Bottom of the lowest band, from local energies, in a body-centred tetragonal lattice with space group I4/m

A particle in the infinite continuum has H = −∇² + V, where

V = −0.3 C₁ + 0.2 C₂
C₁ = cos x cos z + cos y cos z
C₂ = cos(2x + y) cos z + cos(x − 2y) cos z

The coordinates are the phases bᵢ·r of the conventional cell's reciprocal basis, so ∇² = ∂x² + ∂y² + 0.25∂z², with energies in units of ħ²b₁²/2m. Reciprocal vectors G = (h, j, l) have integer entries with h + j + l even, and |G|² = h² + j² + 0.25l². Bound the least energy E₀, which is measured from V's mean.

Bounds and percentage ranges are rounded outwards (lower limits down, upper ones up). Percentages come from the printed numbers.

Term by term V ≥ −(0.3×2 + 0.2×2) = −1, and subdividing the cell proves V ≥ v = −0.608. To improve on E₀ ≥ −0.608, write H = (∇ + ∇S)†·(∇ + ∇S) + ε, with S real and periodic. Here ε = V + ∇²S − |∇S|² is the local energy of exp(−S). The first term is nonnegative and annihilates exp(−S), so min ε ≤ E₀ ≤ max ε (Barta).

Build S from C₁ and C₂. Each symmetrized wave C below has −∇²C = tC, so its coefficient in ∇Cᵢ·∇Cⱼ is that in CᵢCⱼ times (tᵢ + tⱼ − t)/2.

wave | t | size at most
C₁ | 1.25 | 2
C₂ | 5.25 | 2
C₃ = cos 2z | 1 | 1
C₄ = cos x cos y | 2 | 1
C₅ = cos x cos y cos 2z | 3 | 1
C₆ = cos 2x + cos 2y | 4 | 2
C₇ = cos 2x cos 2z + cos 2y cos 2z | 5 | 2
C₈ = cos 2x cos 2y | 8 | 1
C₉ = cos 2x cos 2y cos 2z | 9 | 1
C₁₀ = cos(3x + y) + cos(x − 3y) | 10 | 2
C₁₁ = cos(3x − y) + cos(x + 3y) | 10 | 2
C₁₂ = cos(3x + y) cos 2z + cos(x − 3y) cos 2z | 11 | 2
C₁₃ = cos(3x − y) cos 2z + cos(x + 3y) cos 2z | 11 | 2
C₁₄ = cos(4x + 2y) + cos(2x − 4y) | 20 | 2
C₁₅ = cos(4x + 2y) cos 2z + cos(2x − 4y) cos 2z | 21 | 2

C₁² = 1/2 + (1/2) C₃ + C₄ + C₅ + (1/4) C₆ + (1/4) C₇, so |∇C₁|² = 5/8 + (3/8) C₃ + (1/4) C₄ − (1/4) C₅ − (3/16) C₆ − (5/16) C₇
C₁C₂ = (1/2) C₄ + (1/2) C₅ + (1/4) C₆ + (1/4) C₇ + (1/2) C₈ + (1/2) C₉ + (1/4) C₁₀ + (1/4) C₁₂, so ∇C₁·∇C₂ = (9/8) C₄ + (7/8) C₅ + (5/16) C₆ + (3/16) C₇ − (3/8) C₈ − (5/8) C₉ − (7/16) C₁₀ − (9/16) C₁₂
C₂² = 1/2 + (1/2) C₃ + (1/2) C₁₁ + (1/2) C₁₃ + (1/4) C₁₄ + (1/4) C₁₅, so |∇C₂|² = 21/8 + (19/8) C₃ + (1/8) C₁₁ − (1/8) C₁₃ − (19/16) C₁₄ − (21/16) C₁₅

For S = s₁C₁ + s₂C₂, ε has mean −0.625 s₁² − 2.625 s₂², and its terms include C₁ times −0.3 − 1.25 s₁ and C₂ times 0.2 − 5.25 s₂.

The coefficients −0.24 and 4/105 would make ∇²S cancel V. Tuned for a term-by-term estimate, S = −0.24 C₁ + 0.038 C₂ gives
ε = −0.0397905 + 0.0005 C₂ − 0.0250295 C₃ + 0.00612 C₄ + 0.03036 C₅ + 0.0165 C₆ + 0.02142 C₇ − 0.00684 C₈ − 0.0114 C₉ − 0.00798 C₁₀ − 0.0001805 C₁₁ − 0.01026 C₁₂ + 0.0001805 C₁₃ + 0.00171475 C₁₄ + 0.00189525 C₁₅.
The waves add up to at most 0.20102 in size, so E₀ ≥ −0.2409.

Tuned for the true minimum, S = −0.18 C₁ + 0.036 C₂ gives
ε = −0.023652 − 0.075 C₁ + 0.011 C₂ − 0.015228 C₃ + 0.00648 C₄ + 0.01944 C₅ + 0.010125 C₆ + 0.012555 C₇ − 0.00486 C₈ − 0.0081 C₉ − 0.00567 C₁₀ − 0.000162 C₁₁ − 0.00729 C₁₂ + 0.000162 C₁₃ + 0.001539 C₁₄ + 0.001701 C₁₅.
At (0, 0, 0), ε ≈ −0.1280, and subdivision proves −0.1293 ≤ ε ≤ 0.129 everywhere.

Since min ε is concave in S, it can be maximized numerically, and then proved by subdivision. The listed waves join S in order of their terms' sizes in the last ε above. The shortfall is measured from the upper end of −0.039776 ≤ E₀ ≤ −0.039775, which Ritz's method and a Schur complement give in 504 fully symmetric functions (the ground state is positive, so it has that symmetry).

waves in S | rounded coefficients of C₁, C₂ | E₀ ≥ | relative shortfall | time
C₁ and C₂ | −0.18, 0.036 | −0.1290 | 224% | 91 ms
+ C₆, C₇ | −0.22, 0.036 | −0.1043 | 162% | 0.2 s
+ C₃, C₅, C₁₂ | −0.23, 0.037 | −0.0599 | 51% | 0.5 s
+ C₄, C₈, C₉, C₁₀, C₁₁, C₁₃, C₁₄, C₁₅ | −0.23, 0.038 | −0.0477 | 20% | 0.8 s
+ 15 more from the previous row's ε | −0.24, 0.038 | −0.04073 | 2.4% | 1.3 s

Add one wave to C₁ and C₂ and optimize again, for six of the 13 others. C₃ with a rounded coefficient of −0.044 gives E₀ ≥ −0.0911 (removing 42% of the shortfall), C₆ with 0.0061 gives −0.1047 (27%) and C₇ with 0.0047 gives −0.1044 (28%). C₅, C₁₀ and C₁₂ each remove little or nothing.

Second-order perturbation theory gives −0.3²×(1/2)/1.25 − 0.2²×(1/2)/5.25 ≈ −0.0398095, which is provably too low, by 0.084% to 0.087% of |E₀|.